Bounds along a uniform stretch of BH₂⁵⁺ (equilateral triangle)

Two electrons move in the continuum around fixed nuclei: B, H(1) and H(2) form an equilateral triangle of side R. In atomic units Ĥ = h₁ + h₂ + 1/r₁₂ + 11/R, with h = −∇²/2 − 5/r_B − 1/r_H(1) − 1/r_H(2), and the last term of Ĥ is the Coulomb energy among the centres. The point group is C2v, with B at (0, 0, 0.25)R, H(1) at (0, 0.50, −0.62)R and H(2) at (0, −0.50, −0.62)R. Enclose the lowest singlet and triplet at R = 0.6, 1 and 2, and the two-electron levels between those sizes.

Bounds are rounded outwards (lower ones down, upper ones up), with a²L rounded down and the tangents' coefficients up. Gaps come from the printed numbers.

Certified lower bounds on the lowest few levels of h are:

R | 1a₁ | 2a₁ | 1b₂ | 1b₁
0.6 | −15.878 | −6.536 | −5.655 | −5.334
1 | −14.512 | −5.900 | −5.064 | −4.799
2 | −13.502 | −4.486 | −4.145 | −4.082

The electrons' repulsion is positive, so filling those levels gives a lower bound, called bare. Bazley's bound restores part of the repulsion, by the Cauchy–Schwarz inequality 1/r₁₂ ≥ (Q r₁₂ Q)⁻¹ on a set Q of orbital pairs. Correlated Gaussians give the upper bound. If that lies below Bazley's bound ρ on the next level of the same symmetry (or a later one, if several are treated together), their residual, weighted by the inverse kinetic energy, gives a third lower bound (Temple and Lehmann). The lowest singlet has no node and so is totally symmetric, while for other spins the lower bounds are taken over every symmetry and Gaussians are tried in the likeliest. The leading configurations' weights are uncertified. These first tables omit the Coulomb energy among the centres, and give in brackets the gap to the upper bound as a share of the trial function's mean electron repulsion W.

R | lowest singlet found | W | bare | Bazley | ρ | best enclosure
0.6 | ¹A₁ (1a₁)² 99% | 2.828 | −31.756 | −28.963 (6.6%) | −20.853 | [−28.7776330, −28.7776002] (0.0012%)
1 | ¹A₁ (1a₁)² 98% | 2.806 | −29.024 | −26.261 (7.1%) | −19.171 | [−26.0619541, −26.0619351] (0.00068%)
2 | ¹A₁ (1a₁)² 98% | 2.814 | −27.004 | −24.230 (7.0%) | −17.011 | [−24.03289254, −24.03288528] (0.00026%)

R | lowest triplet found | W | bare | Bazley | ρ | best enclosure
0.6 | ³A₁ 1a₁ 2a₁ 99% | 1.257 | −22.414 | −21.125 (1.3%) | −19.632 | [−21.109528, −21.109230] (0.024%)
1 | ³A₁ 1a₁ 2a₁ 98% | 1.049 | −20.412 | −19.330 (0.83%) | −17.895 | [−19.321422, −19.321253] (0.016%)
2 | ³A₁ 1a₁ 2a₁ 95%, 1a₁ 4a₁ 3% | 0.826 | −17.988 | −17.094 (0.89%) | −16.427 | [−17.087115, −17.086669] (0.054%)

R | triplet − singlet with Bazley's bounds | with the best
0.6 | [7.6526002, 7.853770] | [7.6680722, 7.6684030]
1 | [6.7319351, 6.939747] | [6.7405131, 6.7407011]
2 | [6.93888528, 7.143331] | [6.94577028, 6.94622354]

Scaling lengths by R turns R²Ĥ into a kinetic energy plus R times a fixed potential, so for the total energy R²E is concave. At each size a, adding the centres' unrounded energy gives totals L ≤ E ≤ U. Chords of a²L bound R²E from below, and the trial function, of kinetic energy T, gives the tangent a²T + a(U − T)R from above. U is raised by 0.0001, which covers the rounding of T for R ≥ a/2.

a | singlet [L, U] | T | a²L | tangent | halfway to the next size
0.6 | [−10.4443, −10.4441] | 22.2080 | −3.7600 | 7.9949 − 19.5912R | E(0.8) ∈ [−14.8, −11.9]
1 | [−15.0620, −15.0618] | 21.9537 | −15.0620 | 21.9537 − 37.0155R | E(1.5) ∈ [−19.9, −14.9]
2 | [−18.5329, −18.5327] | 22.0250 | −74.1316 | 88.1000 − 81.1154R | —

a | triplet [L, U] | T | a²L | tangent | halfway to the next size
0.6 | [−2.7762, −2.7757] | 17.6023 | −0.9995 | 6.3369 − 12.2268R | E(0.8) ∈ [−7.3, −5.4]
1 | [−8.3215, −8.3211] | 15.8250 | −8.3215 | 15.8250 − 24.1461R | E(1.5) ∈ [−12.2, −9.0]
2 | [−11.5872, −11.5865] | 14.3593 | −46.3488 | 57.4372 − 51.8916R | —